A quantum dot of 24 unit cubes in four layers

Layer 1:
· · · ·
· · · ·
A · · ·
B · · ·

Layer 2:
· · C ·
· D E F
G H I J
K L M N

Layer 3:
· · · ·
· · O P
· Q R S
T U V W

Layer 4:
· · · ·
· · · ·
· · · ·
· · · X

Layers are stacked along z, with x to the right and y up the page. Bound the lowest eigenvalue λ of the continuum −∇² in the union of A to X, with ψ = 0 on its surface. Then bound the probabilities of some well-occupied cubes.

Bounds, including those on probabilities, are rounded outwards (lower ones down, upper ones up). Gaps and the probabilities' ranges come from the printed bounds.

Enlarging the dot lowers λ, so the enclosing 4×4×4 box gives λ ≥ π²(1/16 + 1/16 + 1/16) ≥ 1.850. The ball of the same volume 24, with a radius just under 1.7895, lies lower too (Faber–Krahn), so λ ≥ π²/1.7895² ≥ 3.082. Along a wall-to-wall chord of length ℓ, the kinetic energy is at least π²/ℓ² per unit probability. Summed over the axis-parallel chords through a point, 1/ℓ² is 1/16 + 1/9 + 1/9 = 41/144 in N and W; 1/16 + 1/16 + 1/4 = 3/8 in I and M; 1/16 + 1/9 + 1/4 = 61/144 in E, H, J, K, L and V; 1/9 + 1/9 + 1/4 = 17/36 in F, R and S; 1/16 + 1/4 + 1/4 = 9/16 in G and U; 1/9 + 1/4 + 1/4 = 11/18 in O, P and Q; and no less in A, B, C, D, T and X. So λ ≥ 41π²/144 ≥ 2.810.

A plane section, which costs at least its own lowest level (certified separately), can replace two of the chords. Each cube then pays for its section and for the chord normal to it.

normal | sections and their lower bounds | a cheapest cube | λ ≥
x | FJNPSWX 3.47; CEIMORV 3.49; ABGKT, DHLQU 4.69 | J: 3.47 + π²/16 | 4.08
y | BKLMNTUVWX 3.01; AGHIJQRS 3.49; DEFOP 4.69; C 19.73 | M: 3.01 + π²/16 | 3.62
z | CDEFGHIJKLMN 1.88; OPQRSTUVW 2.69; AB 12.33; X 19.73 | K: 1.88 + π²/9 | 2.97

The inscribed 2×3×2 box EFIJMNOPRSVW gives λ ≤ 11π²/18 ≤ 6.032. A better trial state mixes the normalized ground states of three boxes, each extended by zero: u₁ on EFIJMNOPRSVW (2×3×2, level 6.032), u₂ on HIJLMNQRSUVW (3×2×2, level 6.032) and u₃ on DEFHIJLMN (3×3×1, level 12.07). Where they overlap, (∫uᵢuⱼ, ∫∇uᵢ·∇uⱼ) is (0.656, 3.06) for u₁u₂; (0.486, 2.27) for u₁u₃ and u₂u₃. These are rounded to the safe side, and ψ = 10u₁ + 10u₂ + u₃ has ∫ψ² ≥ 351.64 and ∫|∇ψ|² ≤ 1921.27, so λ ≤ 5.464.

Hersch's method gives each shared face its own number p, and adds p∫ψ² over that face to the energy on one side and −p∫ψ² on the other, which changes nothing in total. Each cube then separates into intervals with these Robin coefficients at their ends (∞ at walls), and λ is at least the lowest cube's level. The table gives each interval's two coefficients and its ground state, with rounded constants and coordinates measured within the cube, and adds up the exact levels, each rounded down.

cube | x ends: ground state | y | z | level ≥
A | (∞, ∞): sin(πx) | (0.5, ∞): sin(1.84(1−y)) | (∞, −2.9): sinh(2.88z) | 9.86 + 3.37 − 8.31 = 4.92
B | (∞, ∞): sin(πx) | (∞, −0.5): sin(1.17y) | (∞, −2.5): sinh(2.46z) | 9.86 + 1.35 − 6.08 = 5.13
C | (∞, ∞): sin(πx) | (−3.8, ∞): sinh(3.80(1−y)) | (∞, ∞): sin(πz) | 9.86 − 14.42 + 9.86 = 5.30
D | (∞, −1.6): sinh(1.43x) | (−1.8, ∞): sinh(1.68(1−y)) | (∞, ∞): sin(πz) | −2.04 − 2.82 + 9.86 = 5.00
E | (1.6, 0.5): cos(1.27x − 0.90) | (−0.8, 3.8): sinh(0.141(1−y) + 0.037) | (∞, 0.4): sin(1.79z) | 1.62 − 0.03 + 3.20 = 4.79
F | (−0.5, ∞): sin(1.17(1−x)) | (−0.6, ∞): sin(1.05(1−y)) | (∞, −0.1): sin(1.50z) | 1.35 + 1.10 + 2.26 = 4.71
G | (∞, −1.8): sinh(1.68x) | (−0.3, ∞): sin(1.35(1−y)) | (2.9, ∞): sin(2.44(1−z)) | −2.82 + 1.82 + 5.96 = 4.96
H | (1.8, −0.7): sinh(0.343x + 0.19) | (0.3, 1.8): cos(1.22y − 0.24) | (∞, 0.5): sin(1.84z) | −0.12 + 1.48 + 3.37 = 4.73
I | (0.7, 0.5): cos(1.04x − 0.59) | (0.4, 0.8): cos(1.03y − 0.37) | (∞, 0.1): sin(1.63z) | 1.08 + 1.06 + 2.66 = 4.80
J | (−0.5, ∞): sin(1.17(1−x)) | (0.5, 0.6): cos(1.00y − 0.46) | (∞, 0): sin(πz/2) | 1.35 + 1.00 + 2.46 = 4.81
K | (∞, −1.2): sinh(0.790x) | (∞, 0.3): sin(1.74y) | (2.5, 0.9): sin(1.54z + 0.55) | −0.63 + 3.03 + 2.38 = 4.78
L | (1.2, −0.4): sin(0.502x + 0.40) | (∞, −0.3): sin(1.35y) | (∞, 0.1): sin(1.63z) | 0.25 + 1.82 + 2.66 = 4.73
M | (0.4, 0.6): cos(0.956x − 0.40) | (∞, −0.4): sin(1.26y) | (∞, −0.1): sin(1.50z) | 0.91 + 1.59 + 2.26 = 4.76
N | (−0.6, ∞): sin(1.05(1−x)) | (∞, −0.5): sin(1.17y) | (∞, 0): sin(πz/2) | 1.10 + 1.35 + 2.46 = 4.91
O | (∞, 0.6): sin(1.88x) | (−1.1, ∞): sinh(0.553(1−y)) | (−0.4, ∞): sin(1.26(1−z)) | 3.53 − 0.31 + 1.59 = 4.81
P | (−0.6, ∞): sin(1.05(1−x)) | (−0.6, ∞): sin(1.05(1−y)) | (0.1, ∞): sin(1.63(1−z)) | 1.10 + 1.10 + 2.66 = 4.86
Q | (∞, −0.8): sin(0.759x) | (0.2, ∞): sin(1.69(1−y)) | (−0.5, ∞): sin(1.17(1−z)) | 0.57 + 2.85 + 1.35 = 4.77
R | (0.8, 0.5): cos(1.08x − 0.64) | (0.5, 1.1): cos(1.16y − 0.41) | (−0.1, ∞): sin(1.50(1−z)) | 1.15 + 1.35 + 2.26 = 4.76
S | (−0.5, ∞): sin(1.17(1−x)) | (0.4, 0.6): cos(0.956y − 0.40) | (0, ∞): cos(πz/2) | 1.35 + 0.91 + 2.46 = 4.72
T | (∞, −2.3): sinh(2.25x) | (∞, ∞): sin(πy) | (−0.9, ∞): sin(0.542(1−z)) | −5.06 + 9.86 + 0.29 = 5.09
U | (2.3, −0.4): sin(0.768x + 0.32) | (∞, −0.2): sin(1.43y) | (−0.1, ∞): sin(1.50(1−z)) | 0.59 + 2.05 + 2.26 = 4.90
V | (0.4, 0.4): cos(0.866x − 0.43) | (∞, −0.5): sin(1.17y) | (0.1, ∞): sin(1.63(1−z)) | 0.74 + 1.35 + 2.66 = 4.75
W | (−0.4, ∞): sin(1.26(1−x)) | (∞, −0.4): sin(1.26y) | (0, 3.8): cos(1.25z) | 1.59 + 1.59 + 1.56 = 4.74
X | (∞, ∞): sin(πx) | (∞, ∞): sin(πy) | (−3.8, ∞): sinh(3.80(1−z)) | 9.86 + 9.86 − 14.42 = 5.30

Hence λ ≥ 4.71, set by F, which beats the planes' 4.08. Subdividing tightens this. Each row below uses the optimal p on its grid for the lower bound, and Rayleigh–Ritz with piecewise triquadratic functions for the upper one. Graded parts grow as 1:3:5 from both ends.

parts per side | numbers p | functions | lower | upper | gap/upper | time
1 | 40 | 87 | 4.79 | 5.07 | 5.5% | 20 ms
2 equal | 448 | 1071 | 4.87 | 5.02 | 3.0% | 90 ms
4 equal | 4096 | 10335 | 4.934 | 4.997 | 1.3% | 1.2 s
4 graded | 4096 | 10335 | 4.949 | 4.993 | 0.88% | 1.3 s
6 graded | 14400 | 37007 | 4.968 | 4.990 | 0.44% | 16 s

Add a potential ±v where the ground state has probability P. As a trial state it gives λ(±v) ≤ λ ± vP, so with λ ≤ 4.990, Hersch's lower bounds on λ(+v) and λ(−v) confine P.

place | v | λ(+v) ≥ | λ(−v) ≥ | proved range of P | best trial state
I | 2 | 5.284 | 4.530 | 14.7% to 23.0% | 18.8%
R | 2 | 5.261 | 4.558 | 13.5% to 21.6% | 17.4%
M | 2 | 5.087 | 4.764 | 4.8% to 11.3% | 8.1%